Two-electron density-matrix bounds for phosphorus pentafluoride (PF₅), (8e, 8o)

The model geometry is D3h, with these bond lengths in Å: P–F1, P–F4, P–F5 1.56; P–F2, P–F3 1.59. H is the Coulomb Hamiltonian of 8 electrons in the 8 natural orbitals of a ¹A₁ CASSCF/cc-pVDZ solution, with 26 inner orbitals (12 a₁, 2 a₂, 6 b₁, 6 b₂) kept full. This finite model is defined by its integrals in double precision, and its lower bounds say nothing about the continuum.

Orbitals (C2v labels; main atomic weights):
1 (b₂): σ(P–F2, P–F3); F2/F3 2p 75%, P 3p 21%
2 (a₁): σ(P–F); F1/F4/F5 2p 68%, P 3s 16%
3 (a₁): σ(P–F1); F1 2p 51%, F4/F5 2p 26%
4 (b₁): σ(P–F4, P–F5); F4/F5 2p 77%, P 3p 15%
5 (a₁): σ*(P–F); P 3s 48%, F1/F4/F5 2p 21%, non-valence 16%
6 (a₁): σ*(P–F1); P 3p 43%, F1 2p 8%, non-valence 35%
7 (b₁): σ*(P–F4, P–F5); P 3p 43%, F4/F5 2p 12%, non-valence 35%
8 (b₂): σ*(P–F2, P–F3); P 3p 51%, F2/F3 2p 16%, non-valence 22%

The determinant Φ with occupations |22220000⟩ lies at −838.0489 hartree. E is H's lowest singlet eigenvalue, in millihartree (mEh) from there, and −E will be called the correlation energy. How closely does each positivity condition bound E, and what does it forbid?

Energy bounds are rounded outwards (lower ones down, upper ones up). The gaps and percentages that follow come from the printed numbers, and are rounded down where marked ≥.

⟨H⟩ is linear in the one- and two-electron density matrices (the moments), so its minimum under conditions that every state obeys is a lower bound, here certified in interval arithmetic. The minimizing moments are called the optimum. With annihilators a, occupations n = a†a and their total N, ⟨B†B⟩ ≥ 0 for any linear combination B of monomials aa (D), a†a† (Q) or a†a (G). For aaa (T1) or a†aa (T2), the three-electron terms cancel in ⟨B†B + BB†⟩ ≥ 0. The moments are spin-invariant, and obey the sum rules ⟨X(N − 8)⟩ = ⟨XS_z⟩ = 0 for X = 1 or a†a. So the 8 electrons form 10 singlet and 18 triplet pairs, as do the 8 holes. The 352 distinct moments fill blocks of these sizes.
operators | A₁ | A₂ | B₁ | B₂
D, Q, spin 0 | 16 | 4 | 8 | 8
D, Q, spin 1 | 8 | 4 | 8 | 8
G, spin 0 | 24 | 8 | 16 | 16
G, spin 1 | 24 | 8 | 16 | 16
T1, spin 1/2 | 52 | 32 | 42 | 42
T1, spin 3/2 | 12 | 16 | 14 | 14
T2, spin 1/2 | 160 | 96 | 128 | 128
T2, spin 3/2 | 64 | 48 | 56 | 56

H couples Φ by V = 147 mEh to a function with occupations |21121100⟩ that lies Δ = 2857 above it, so those two alone reach about Δ/2 − √(V² + Δ²/4) = −7.5. Full CI (492 ¹A₁ functions) gives a state Ψ with the leading weights |22220000⟩ 0.972, |21121100⟩ 0.0040, |21211010⟩ 0.0040, |22111010⟩ 0.0021, |02220002⟩ 0.0019, |22200020⟩ 0.0018 and occupations 1.996, 1.984, 1.982, 1.982, 0.023, 0.014, 0.014, 0.004. Ψ proves E ≤ −65.9701 and is numerically exact, so a lower bound's gap to that is its own slack. Among cheaper upper bounds, CISD (51 functions) gives −64.70, CISDT (159 functions) gives −64.77 and CISDTQ (333 functions) gives −65.9621.

In the ladder, Pauli caps each spin orbital at one electron. An eigenvalue is the least value of a condition's mean square over B with coefficients of norm 1, and the last column has those below −10⁻⁵ of the next two conditions, at each optimum.
conditions | E ≥ | gap | gap over −E | seconds | eigenvalues
D | −3163 | 3097.0299 | 4695% | 0.03 | Q −1.8, G −5.2
D+Pauli | −2173 | 2107.0299 | 3194% | 0.04 | Q −1.0, G −3.5
DQ | −135.1 | 69.1299 | 105% | 0.04 | G −0.28, T1 −0.033
DG | −69.71 | 3.7399 | 5.7% | 0.07 | Q −0.0099, T1 −0.0092
DQG | −69.21 | 3.2399 | 4.9% | 0.09 | T1 −0.0031, T2 −0.0043
DQG+T1 | −66.545 | 0.5749 | 0.87% | 0.2 | T2 −0.00076
DQG+T2 | −65.9859 | 0.0158 | 0.024% | 1.1 | –
DQG+T1+T2 | −65.9859 | 0.0158 | 0.024% | 1.3 | –

D alone lets orbital 2 [σ(P–F)] hold 3.86 electrons, and Pauli closes 32% of the D gap.

The D+Pauli optimum violates Q, for example on orbital 1 [σ(P–F2, P–F3)]. For B = a†₁↑a†₁↓, B†B = (1−n₁↑)(1−n₁↓) = 1 − n₁↑ − n₁↓ + n₁↑n₁↓ has the mean 0.002 in Ψ, but −0.972 in that optimum. In all, Q closes 97% of the D+Pauli gap. Imposing this inequality alone gives E ≥ −2055, or 5.8% of the gain from Q.

The DQ optimum violates G, for example on orbital 8 [σ*(P–F2, P–F3)]. For B = a†₈↑a₈↓, B†B = (1−n₈↑)n₈↓ = n₈↓ − n₈↑n₈↓ has the rounded mean 0.000 in Ψ, but −0.013 in that optimum. In all, G closes 95% of the DQ gap. Imposing this inequality alone gives E ≥ −126.1, or 14% of the gain from G.

The DG optimum violates Q, for example on orbitals 1 [σ(P–F2, P–F3)], 3 [σ(P–F1)] and 5 [σ*(P–F)]. Take B₁ = a†₅↑a†₅↓, B₂ = a†₃↑a†₃↓ and B₃ = a†₁↑a†₁↓.
rounded mean of | Ψ | DG
B₁†B₁ = (1−n₅↑)(1−n₅↓) = 1 − n₅↑ − n₅↓ + n₅↑n₅↓ | 0.9824 | 0.9840
B₂†B₂ = (1−n₃↑)(1−n₃↓) = 1 − n₃↑ − n₃↓ + n₃↑n₃↓ | 0.0048 | 0.0039
B₃†B₃ = (1−n₁↑)(1−n₁↓) = 1 − n₁↑ − n₁↓ + n₁↑n₁↓ | 0.0020 | 0.0032
B₁†B₂ = a₅↓a₅↑a†₃↑a†₃↓ = a†₃↑a†₃↓a₅↓a₅↑ | −0.0412 | −0.0436
B₁†B₃ = a₅↓a₅↑a†₁↑a†₁↓ = a†₁↑a†₁↓a₅↓a₅↑ | −0.0097 | −0.0421
B₂†B₃ = a₃↓a₃↑a†₁↑a†₁↓ = a†₁↑a†₁↓a₃↓a₃↑ | 0.0005 | −0.0022
For B = B₁ + 8B₂ + 9B₃, the last column gives ⟨B†B⟩ = 0.9840 + 64×0.0039 + 81×0.0032 − 16×0.0436 − 18×0.0421 − 144×0.0022 = −0.2794, against 0.6898 in Ψ. In all, Q closes 13% of the DG gap. Imposing this 3×3 block alone gains next to nothing. All of Q on these 3 orbitals gains next to nothing.

The DQG optimum violates T1, for example on orbitals 1 [σ(P–F2, P–F3)], 2 [σ(P–F)] and 8 [σ*(P–F2, P–F3)]. Take B₁ = a₈↑a₂↓a₂↑ and B₂ = a₈↑a₁↓a₁↑ (braces are anticommutators).
rounded mean of | Ψ | DQG
{B₁†, B₁} = n₂↑n₂↓n₈↑ + (1−n₂↑)(1−n₂↓)(1−n₈↑) = 1 − n₂↑ − n₂↓ − n₈↑ + n₂↑n₂↓ + n₂↑n₈↑ + n₂↓n₈↑ | 0.0046 | 0.0018
{B₂†, B₂} = n₁↑n₁↓n₈↑ + (1−n₁↑)(1−n₁↓)(1−n₈↑) | 0.0002 | 0.0001
{B₁†, B₂} = [n₈↑ + (1−n₈↑)]a†₂↑a†₂↓a₁↓a₁↑ = a†₂↑a†₂↓a₁↓a₁↑ | 0.0008 | 0.0021
In the last column the cross term's size exceeds the Cauchy–Schwarz limit √(0.0018×0.0001) = 0.0004. For B = B₁ − B₂, ⟨B†B + BB†⟩ = 0.0018 + 0.0001 − 2×0.0021 = −0.0023, against 0.0032 in Ψ. In all, T1 closes 82% of the DQG gap. Imposing this 2×2 block alone gives E ≥ −68.93, or 11% of the gain from T1. All of T1 on these 3 orbitals gives E ≥ −68.69, or 20% of that gain.

The DQG optimum violates T2, for example on orbitals 1 [σ(P–F2, P–F3)], 2 [σ(P–F)], 5 [σ*(P–F)] and 8 [σ*(P–F2, P–F3)]. Take B₁ = a†₈↓a₂↑a₁↓ and B₂ = a†₈↓a₈↑a₅↓.
rounded mean of | Ψ | DQG
{B₁†, B₁} = n₁↓n₂↑(1−n₈↓) + (1−n₁↓)(1−n₂↑)n₈↓ = n₈↓ + n₁↓n₂↑ − n₁↓n₈↓ − n₂↑n₈↓ | 0.9899 | 0.9932
{B₂†, B₂} = n₅↓n₈↑(1−n₈↓) + (1−n₅↓)(1−n₈↑)n₈↓ | 0.0002 | −0.0001
{B₁†, B₂} = [(1−n₈↓) + n₈↓]a†₁↓a†₂↑a₈↑a₅↓ = a†₁↓a†₂↑a₈↑a₅↓ | −0.0075 | −0.0238
The last column's −0.0001 for B₂ is already impossible, and the cross term makes it worse. For B = B₁ + 25B₂, ⟨B†B + BB†⟩ = 0.9932 − 625×0.0001 − 50×0.0238 = −0.2593, against 0.7399 in Ψ. In all, T2 closes 99.5% of the DQG gap. Imposing this 2×2 block alone gives E ≥ −69.05, or 5.0% of the gain from T2. All of T2 on these 4 orbitals gives E ≥ −68.00, or 38% of that gain.

The DQG+T1 optimum violates T2, for example on orbitals 1 [σ(P–F2, P–F3)], 2 [σ(P–F)], 3 [σ(P–F1)] and 4 [σ(P–F4, P–F5)]. Take B₁ = a†₄↓a₄↑a₂↑, B₂ = a†₃↓a₃↑a₂↑ and B₃ = a†₁↓a₂↑a₁↑.
rounded mean of | Ψ | DQG+T1
{B₁†, B₁} = n₂↑n₄↑(1−n₄↓) + (1−n₂↑)(1−n₄↑)n₄↓ = n₄↓ + n₂↑n₄↑ − n₂↑n₄↓ − n₄↑n₄↓ | 0.001514 | 0.001388
{B₂†, B₂} = n₂↑n₃↑(1−n₃↓) + (1−n₂↑)(1−n₃↑)n₃↓ | 0.001514 | 0.001388
{B₃†, B₃} = n₁↑(1−n₁↓)n₂↑ + (1−n₁↑)n₁↓(1−n₂↑) | 0.000125 | 0.000079
{B₁†, B₂} = [n₂↑ + (1−n₂↑)]a†₃↓a†₄↑a₄↓a₃↑ = a†₃↓a†₄↑a₄↓a₃↑ | −0.001462 | −0.001381
{B₁†, B₃} = −[n₂↑ + (1−n₂↑)]a†₁↓a†₄↑a₄↓a₁↑ = −a†₁↓a†₄↑a₄↓a₁↑ | 0.000012 | 0.000041
{B₂†, B₃} = −[n₂↑ + (1−n₂↑)]a†₁↓a†₃↑a₃↓a₁↑ = −a†₁↓a†₃↑a₃↓a₁↑ | 0.000012 | 0.000041
For B = B₁ + B₂ − B₃, the last column gives ⟨B†B + BB†⟩ = 0.001388 + 0.001388 + 0.000079 − 2×0.001381 − 2×0.000041 − 2×0.000041 = −0.000071, against 0.000181 in Ψ. In all, T2 closes 97% of the DQG+T1 gap. Imposing this 3×3 block alone gives E ≥ −66.543, or 0.4% of the gain from T2. All of T2 on these 4 orbitals gives E ≥ −66.543, or 0.4% of that gain.

The optima's moments, here and above, are uncertified. In this selection, n with no arrow counts both spins, and S is an orbital's spin.
rounded mean of | Ψ | DQG+T1+T2 | DQG+T1 | DQG | DQ
n₁ | 1.996 | 1.996 | 1.995 | 1.994 | 1.981
n₂ | 1.984 | 1.984 | 1.984 | 1.984 | 1.981
n₃, n₄ | 1.982 | 1.982 | 1.982 | 1.982 | 1.981
n₅ | 0.023 | 0.023 | 0.023 | 0.023 | 0.019
n₆, n₇ | 0.014 | 0.014 | 0.014 | 0.015 | 0.019
n₈ | 0.004 | 0.004 | 0.005 | 0.006 | 0.019
a†₈↑a†₈↓a₁↓a₁↑ | −0.044 | −0.044 | −0.044 | −0.046 | −0.147
a†₆↑a†₆↓a₃↓a₃↑ | −0.042 | −0.042 | −0.043 | −0.045 | −0.087
a†₅↑a†₅↓a₃↓a₃↑ | −0.041 | −0.041 | −0.042 | −0.047 | −0.046
S₅·S₆ | −0.005 | −0.005 | −0.004 | −0.004 | −0.006

So −65.9859 ≤ E ≤ −65.9701. CISD provably holds at least 64.70/69.21 ≥ 93.4% of the correlation energy by DQG, and 64.70/65.9859 ≥ 98.0% by DQG+T1+T2.